Weighted clusters for the spin-1/2 ring-exchange model on the tungsten carbide net, K = 0.3

Spins 1/2 sit on the infinite tungsten carbide net (trigonal-prismatic sites). Its 3D cell has two sites (A1, A2), and A2(−1,0,0) is A2 shifted by (−1,0,0) cells. Each cell's six bonds are equivalent, with J = 1: A1–A2, A1–A2(−1,0,0), A1–A2(0,1,0), A1–A2(0,0,1), A1–A2(−1,0,1), A1–A2(0,1,1).
H = Σ J Sᵢ·Sⱼ + K Σ R counts each bond once, with K = 0.3 and ħ = 1. Each cell has a term R on the rings A1–A2(−1,0,1)–A1(0,0,1)–A2(0,0,1), A1–A2(−1,0,1)–A1(0,0,1)–A2(0,1,1), A1–A2–A1(1,0,0)–A2(0,0,1), A1–A2(0,0,1)–A1(0,0,1)–A2(0,1,1), A1–A2(0,1,0)–A1(0,1,0)–A2(0,1,1) and A1–A2(0,1,0)–A1(1,1,0)–A2(0,1,1). It is the cyclic permutation of the four spins plus its inverse. Bound the ground-state energy per site, e.

Bounds are rounded outwards (lower ones down, upper ones up), and a tiny safety margin can shift even round values. Unless stated otherwise, gaps and percentages come from the printed numbers.

Let c be the mean of ⟨S·S⟩ over the bonds and r that of ⟨R⟩ over the rings. Then e = 3c + 0.9 r. One bond has S·S = −3/4, 1/4 at total spin 0, 1, with levels −0.75, 0.25. R lies between −2 and 2. Term by term, e ≥ −3 × 0.75 − 3 × 0.6 = −4.0500.

Any state bounds e from above. These repeat a unit along the given cell vectors, perhaps with commuting or disjoint gates on top, so that interval arithmetic can evaluate them on the infinite lattice.
optimized unit | repeated by | e ≤
two unentangled spins | (1,0,0) (0,1,0) (0,0,1) | −0.75 + 10⁻⁶
one 16-site cluster | (2,0,0) (1,2,0) (0,0,2) | −0.8338
one 16-site cluster joined by four 4-site gates | (2,1,−1) (1,2,0) (1,0,2) | −0.8642

For Anderson's cluster bound, spread one cell's total couplings, 6 for c and 1.8 for r, over the matching terms in a cluster, to make an operator W. Averaged over its symmetry copies, ⟨W⟩ = 2e in the ground state, so e ≥ λ/2 for its lowest eigenvalue λ. The weights can be tuned, and other terms added with weights that cancel over equivalent places, since neither changes that average. These are six of 43 clusters tried with tuned weights, each the best trade-off of bound and simplicity in its size range, except V, picked as a weaker contrast:
I, a square with one of its 15 neighbours: A1, A2, A1(1,0,0), A2(0,0,1), A1(0,−1,0)
II, a bond with six of its ten neighbours: A1, A2, A1(0,0,−1), A2(0,0,1), A1(1,0,0), A1(0,−1,0), A2(−1,0,0), A2(0,1,0)
III, a bond with eight of its ten neighbours and one further site: A1, A2, A1(0,0,−1), A2(−1,0,0), A2(0,1,0), A2(0,0,1), A1(1,0,0), A1(0,−1,0), A1(0,0,1), A2(−1,0,1), A2(0,1,1)
IV, A1 with its six neighbours and six further sites: A1, A2, A2(−1,0,0), A2(0,1,0), A2(0,0,1), A2(−1,0,1), A2(0,1,1), A1(0,0,−1), A1(0,0,1), A1(1,1,0), A1(−1,−1,0), A1(−1,0,0), A1(0,1,0)
V, A1 with its six neighbours and six further sites: A1, A2, A2(−1,0,0), A2(0,1,0), A2(0,0,1), A2(−1,0,1), A2(0,1,1), A1(1,0,0), A1(−1,0,0), A1(0,1,0), A1(0,−1,0), A1(1,1,0), A1(−1,−1,0)
VI, A1 with its six neighbours and eight further sites: A1, A2, A2(−1,0,0), A2(0,1,0), A2(0,0,1), A2(−1,0,1), A2(0,1,1), A1(0,0,1), A1(0,0,−1), A1(1,0,0), A1(−1,0,0), A1(0,1,0), A1(0,−1,0), A1(1,1,0), A1(−1,−1,0)

The table has certified lower bounds on e, with the number of free weights in brackets. The gap is from a row's best bound to the best trial state's energy, relative to 1.0892, that state's depth below the infinite-temperature energy 0.225.
cluster | sites | bonds | equal weights | tuned weights | added pair terms | added four-site terms | gap | seconds
I | 5 | 6 | −1.7001 | none free | none free | none free | 77% | <0.1
II | 8 | 11 | −1.4724 | −1.4410 (4) | −1.3655 (5) | −1.3447 (11) | 44% | 0.2
III | 11 | 16 | −1.3802 | −1.2799 (7) | −1.2135 (15) | −1.1569 (127) | 27% | 5
IV | 13 | 20 | −1.3363 | −1.2051 (9) | −1.1499 (22) | not run | 26% | 2
V | 13 | 18 | −1.5705 | −1.3756 (2) | −1.3023 (5) | −1.2486 (22) | 35% | 4
VI | 15 | 24 | −1.3192 | −1.1531 (4) | −1.1194 (9) | not run | 23% | 12
On VI, tuned weights close 37% of the gap from −1.3192 and added pair terms 7.4%. The 11 sites of III beat the 13 of V by 0.0917.

Number the sites of VI from 1 to 15. Each row's terms share its weight evenly.
for | terms | equal weight | mean in a ground state of that W | tuned weight
c | 1–2, 1–3, 1–4, 1–5, 1–6, 1–7 | 1.5 | −0.026 | 3.3
c | 2–9, 3–9, 4–9, 5–8, 6–8, 7–8 | 1.5 | −0.259 | 1.2
c | 2–10, 2–13, 3–11, 3–15, 4–12, 4–14, 5–10, 5–13, 6–11, 6–15, 7–12, 7–14 | 3 | −0.240 | 1.5
r | 1–5–8–7, 1–6–8–5, 1–6–8–7, 9–2–1–4, 9–3–1–2, 9–3–1–4 | 0.72 | −0.567 | 0.9
r | 1–2–10–5, 1–4–12–7, 1–4–14–7, 11–3–1–6, 13–2–1–5, 15–3–1–6 | 0.72 | −0.796 | 0.8
r | 12–4–14–7, 13–2–10–5, 15–3–11–6 | 0.36 | −1.415 | 0.1
Equal weights let r be −1.415 on 12–4–14–7 but −0.567 on the equivalent 1–5–8–7. Tuning gives these two terms the weights 0.033 and 0.15, and both means become −0.685 in a mixture of the tuned W's lowest states. For total Sᶻ = 1/2, 3/2, 5/2, 7/2, 9/2, W's lowest levels are −2.3064, −2.3064, −2.3064, −2.2455, −1.8926, and no other sector goes below the least of them. With these rounded weights, interval Cholesky factorization proves W ≥ −2.3065, so e ≥ −1.1533. The table's −1.1531 comes from a separate certificate, with the weights tuned to seven decimals.

That optimum still tells apart operators that the lattice makes equivalent. Added terms equalize the sets (a) and (b) in turn, each the best of up to four tried, using four of the five further free weights.
set | added terms | mean just before its turn | weight
(a) | S·S on 1–10, 1–11, 1–12, 1–13, 1–14, 1–15 | 0.072 | −0.7
(a) | S·S on 2–3, 2–4, 3–4, 5–6, 5–7, 6–7 | 0.159 | 0.49
(a) | S·S on 10–13, 11–15, 12–14 | 0.250 | 0.15
(a) | S·S on 10–14, 11–12, 13–15 | 0.185 | 0.06
(b) | S·S on 1–8, 1–9 | 0.050 | −0.1
(b) | S·S on 2–5, 3–6, 4–7 | 0.066 | 0.1
The six earlier weights are now 3.43, 1.38, 1.19, 1.06, 0.66, 0.08. With this rounding, W ≥ −2.2398, so e ≥ −1.1199, a gain of 0.0334. With unrounded weights, the two steps bring 99% and 1% of the gain. The table's −1.1194 comes from a separate certificate, with all nine free weights tuned to seven decimals.

The best lower bound is the table's entry for VI with added pair terms, whose certificate isn't printed. So −1.1194 ≤ e ≤ −0.8642, which is 0.1142 to 0.3694 below the unentangled state's −0.75. Diagonalizing 20 sites with periods (2,0,−1) (1,2,0) (1,0,2) gives an uncertified −1.0097.
uncertified mean | optimum of cluster VI | best trial state | difference × coefficient in e
c | −0.1697 | −0.2698 | −0.3003
r | −0.6779 | −0.0610 | 0.5552
The last column adds up to 0.2549, which differs from cluster VI's gap of 0.2552 owing to rounding.

Retuning cluster IV, without added terms, at other values of K gives these bounds, beside its uncertified means:
K | e ≥ | c | r
−0.3 | −1.2509 | −0.30 | 0.39
−0.1 | −1.0576 | −0.33 | 0.25
0.1 | −0.9687 | −0.33 | 0.05
0.5 | −1.6916 | −0.15 | −0.83
0.7 | −2.1970 | −0.14 | −0.85
1.1 | −3.2235 | −0.13 | −0.86
Used as a trial state at another K, the original ground state has energy e + (3r)(K − 0.3), which can't be below that row's bound. Since e ≤ −0.8642, K = 1.1 gives r ≥ (−3.2235 + 0.8642)/2.4 ≥ −0.984 and K = −0.1 gives r ≤ (−1.0576 + 0.8642)/(−1.2) ≤ 0.162.